A lower bound worked in full for SiO₂⁺ with O1–Si–O2 at 90°, (3e, 3o)

The model geometry is linear, with these bond lengths in Å: each Si–O 1.56. From there the angle O1–Si–O2 is set to 90°. H is the Coulomb Hamiltonian of 3 electrons in the 3 natural orbitals of a ²A₂ CASSCF/def2-SVP solution, with 13 inner orbitals (7 a₁, 1 b₁, 5 b₂) kept full.

Orbitals (C2v labels; main atomic weights):
1 (b₁): π(Si–O); O 2p 67%, Si 3p 32%
2 (a₂): nonbonding π; O 2p 99%
3 (b₁): π*(Si–O); Si 3p 66%, O 2p 32%

With E_pq = Σ_σ a†_pσ a_qσ, and leaving out the constant energy of the nuclei and inner orbitals, H = Σ h_pq E_pq + ½ Σ (pq|rs)(E_pq E_rs − δ_qr E_ps). The integrals below, rounded to whole millihartrees (mEh), define this finite model, whose lower bounds say nothing about the continuum. Those not related to them by permutation symmetry are zero.
h₁₁ = −1524, h₂₂ = −1506, h₃₃ = −1113, h₁₃ = −125
(11|11) = 408, (22|22) = 523, (33|33) = 385, (11|22) = 442, (11|33) = 381, (22|33) = 397
(12|12) = 191, (13|13) = 89, (23|23) = 122
(11|13) = 56, (12|23) = 146, (13|22) = 119, (13|33) = 24

Enclose its lowest doublet energy E by a trial state and a certificate short enough to check.

Energy bounds are rounded outwards (lower ones down, upper ones up), and floors on eigenvalues and the certificate's constant are rounded down. Gaps come from the printed energies.

The determinant Φ with occupations |210⟩ has E₀ = 2h₁₁ + h₂₂ + (11|11) + 2(11|22) − (12|12) = −3453. These orthogonal functions have its spin:
E₂₁E₃₂Φ, with squared norm 2 and coupling to Φ −h₁₃ − (11|13) + 2(12|23) − (13|22) = 242
E₃₁²Φ/2, with coupling to Φ (13|13) = 89, lies −2h₁₁ + 2h₃₃ − (11|11) + (33|33) − 2(11|22) + 2(22|33) + (12|12) − (23|23) = 778 above it
On Φ and these, H − E₀ has the lower triangle [0; 242, 1231; 89, −164, 778]. The coefficients 1, −0.2, −0.14 give E ≤ −3453 − 66.4152/1.0996 ≤ −3513.39. Full CI, which is numerically exact, gives E ≤ −3524.176, so the correlation energy E₀ − E is 71.176 mEh.

On 3 electrons, H is a sum over pairs of K = (h + h′)/2 + v, where h and h′ act on the pair's two electrons and v is their repulsion. A doublet has on average 1.5 singlet and 1.5 triplet pairs. Each costs at least K's lowest eigenvalue for its spin (the D condition). The normalized pair 11 has 2×(−1524)/2 + 408 = −1116.0, and 12 has (−1524 − 1506)/2 + 442 ± 191. Here are K's blocks, as rounded lower triangles, each with a floor on its eigenvalues that was proved by exact elimination.
Singlet 11, 13, 22, 33: [−1116.0; −9.2, −848.5; 191.0, 206.5, −983.0; 89.0, −54.4, 122.0, −728.0] ≥ −1295.8
Singlet 12, 23: [−882.0; 202.5, −790.5] ≥ −1043.9
Triplet 12, 23: [−1264.0; 89.5, −1034.5] ≥ −1294.8
Triplet 13: −1026.5
So E ≥ −1.5×1295.8 − 1.5×1294.8 = −3885.9, a gap of 508% of the correlation energy.

Holes give the Q condition. The full shell has the Fock elements F₁₁ = −1524 + 408 + 2×442 − 191 + 2×381 − 89 = 250, F₂₂ = −1506 + 523 + 2×442 − 191 + 2×397 − 122 = 382, F₃₃ = −1113 + 385 + 2×381 − 89 + 2×397 − 122 = 617 and F₁₃ = 47, and the energy tr(h + F) = −2894. Its 3 holes have −F for h and the same repulsion, and form 1.5 singlet and 1.5 triplet pairs.
Singlet 11, 13, 22, 33: [158.0; 46.0, 36.5; 191.0, 206.5, 141.0; 89.0, 0.7, 122.0, −232.0] ≥ −284.0
Singlet 12, 23: [317.0; 241.5, 19.5] ≥ −115.4
Triplet 12, 23: [−65.0; 50.5, −224.5] ≥ −239.2
Triplet 13: −141.5
So E ≥ −2894 − 1.5×284.0 − 1.5×239.2 = −3678.8, a gap of 217%.

Subtracting squares first does better. Let γ_pq = ⟨E_pq⟩ and Γ_pq,rs = Σ_στ ⟨a†_pσ a†_qτ a_sτ a_rσ⟩ = Γ_qp,sr = Γ_rs,pq in a real state, so that ⟨H⟩ = Σ h_pq γ_pq + ½ Σ (pr|qs) Γ_pq,rs. ‖B‖² is ⟨B†B⟩ summed over any spin components, and P†_pq = a†_p↑a†_q↓ + a†_q↑a†_p↓ (one term if p = q).
s₁ = ‖E₂₃ + 0.97E₁₂ + 0.37E₂₁ + 0.36E₃₂‖² = 0.1369γ₁₁ + 1.0705γ₂₂ + γ₃₃ + 0.74γ₁₃ + 1.0778Γ₁₂,₂₁ + 1.1296Γ₂₃,₃₂ + 0.7178Γ₁₁,₂₂ + 1.4384Γ₁₂,₂₃ + 2.2064Γ₁₃,₂₂ + 0.72Γ₂₂,₃₃
s₂ = ‖P†₁₁ + 0.5P†₂₂ + 0.19P†₃₃‖² = 1.2861 − γ₁₁ − 0.25γ₂₂ − 0.0361γ₃₃ + 0.5Γ₁₁,₁₁ + 0.125Γ₂₂,₂₂ + 0.01805Γ₃₃,₃₃ + 0.5Γ₁₁,₂₂ + 0.19Γ₁₁,₃₃ + 0.095Γ₂₂,₃₃
s₃ = ‖P†₁₂ + 0.37P†₂₃‖² = 2.2738 − γ₁₁ − 1.1369γ₂₂ − 0.1369γ₃₃ − 0.74γ₁₃ + Γ₁₂,₁₂ + Γ₁₂,₂₁ + 0.1369Γ₂₃,₂₃ + 0.1369Γ₂₃,₃₂ + 0.74Γ₁₂,₂₃ + 0.74Γ₁₂,₃₂
s₄ = ‖P†₂₂ − 0.48P†₁₁ − 0.09P†₃₃‖² = 1.2385 − 0.2304γ₁₁ − γ₂₂ − 0.0081γ₃₃ + 0.1152Γ₁₁,₁₁ + 0.5Γ₂₂,₂₂ + 0.00405Γ₃₃,₃₃ − 0.48Γ₁₁,₂₂ + 0.0432Γ₁₁,₃₃ − 0.09Γ₂₂,₃₃
s₅ = ‖E₁₂ − 0.97E₂₃ + 0.37E₃₂ − 0.36E₂₁‖² = 0.1296γ₁₁ + 1.1369γ₂₂ + 0.9409γ₃₃ + 0.6984γ₁₃ + 1.1296Γ₁₂,₂₁ + 1.0778Γ₂₃,₃₂ − 0.72Γ₁₁,₂₂ + 1.4384Γ₁₂,₂₃ − 2.2064Γ₁₃,₂₂ − 0.7178Γ₂₂,₃₃

In ⟨H⟩ − 114.6s₁ − 262s₂ − 114.6s₃ − 38.7s₄ − 13s₅, these coefficients change:
constant: −1.2861×262 − 2.2738×114.6 − 1.2385×38.7 ≥ −645.47
γ₁₁: −1524 − 0.1369×114.6 + 262 + 114.6 + 0.2304×38.7 − 0.1296×13 ≈ −1155.86
γ₂₂: −1506 − 1.0705×114.6 + 0.25×262 + 1.1369×114.6 + 38.7 − 1.1369×13 ≈ −1408.97
γ₃₃: −1113 − 114.6 + 0.0361×262 + 0.1369×114.6 + 0.0081×38.7 − 0.9409×13 ≈ −1214.37
γ₁₃: −250 − 0.74×114.6 + 0.74×114.6 − 0.6984×13 ≈ −259.08
Γ₁₁,₁₁: 204 − 0.5×262 − 0.1152×38.7 ≈ 68.54
Γ₁₂,₁₂: 442 − 114.6 = 327.4
Γ₁₂,₂₁: 191 − 1.0778×114.6 − 114.6 − 1.1296×13 ≈ −61.8
Γ₂₂,₂₂: 261.5 − 0.125×262 − 0.5×38.7 = 209.4
Γ₂₃,₂₃: 397 − 0.1369×114.6 ≈ 381.31
Γ₂₃,₃₂: 122 − 1.1296×114.6 − 0.1369×114.6 − 1.0778×13 ≈ −37.15
Γ₃₃,₃₃: 192.5 − 0.01805×262 − 0.00405×38.7 ≈ 187.61
Γ₁₁,₂₂: 191 − 0.7178×114.6 − 0.5×262 + 0.48×38.7 + 0.72×13 ≈ 5.68
Γ₁₁,₃₃: 89 − 0.19×262 − 0.0432×38.7 ≈ 37.55
Γ₁₂,₂₃: 292 − 1.4384×114.6 − 0.74×114.6 − 1.4384×13 ≈ 23.66
Γ₁₂,₃₂: 238 − 0.74×114.6 ≈ 153.2
Γ₁₃,₂₂: 292 − 2.2064×114.6 + 2.2064×13 ≈ 67.83
Γ₂₂,₃₃: 122 − 0.72×114.6 − 0.095×262 + 0.09×38.7 + 0.7178×13 ≈ 27.41
Sharing each, unrounded, among its equal moments gives new integrals, and a new K.
Singlet 11, 13, 22, 33: [−1018.77; −12.40, −715.11; 5.68, 47.96, −990.17; 37.55, −57.66, 27.41, −839.14] ≥ −1026.32
Singlet 12, 23: [−1016.81; 23.66, −967.51] ≥ −1026.33
Triplet 12, 23: [−893.21; 0.00, −893.21] ≥ −893.22
Triplet 13: at least −893.12
So E ≥ −645.47 − 1.5×1026.33 − 1.5×893.22 ≥ −3524.80, a gap of 0.88%, and with the short trial state −3524.80 ≤ E ≤ −3513.39.

What each square buys, with the weights optimized afresh each time:
square | E ≥ with those up to it | E ≥ with all but it
s₁ | −3627.7 | −3597.0
s₂ | −3570.7 | −3603.6
s₃ | −3534.4 | −3570.7
s₄ | −3525.2 | −3530.9
s₅ | −3524.8 | −3525.2

A semidefinite program over all squares of aa, a†a† and a†a (DQG) certifies −3524.712 (a gap of 0.75%, in 0.02 s). Adding T1 and T2′, the sums of two squares of cubic operators whose three-electron terms cancel, gives −3524.177 (exact but for rounding).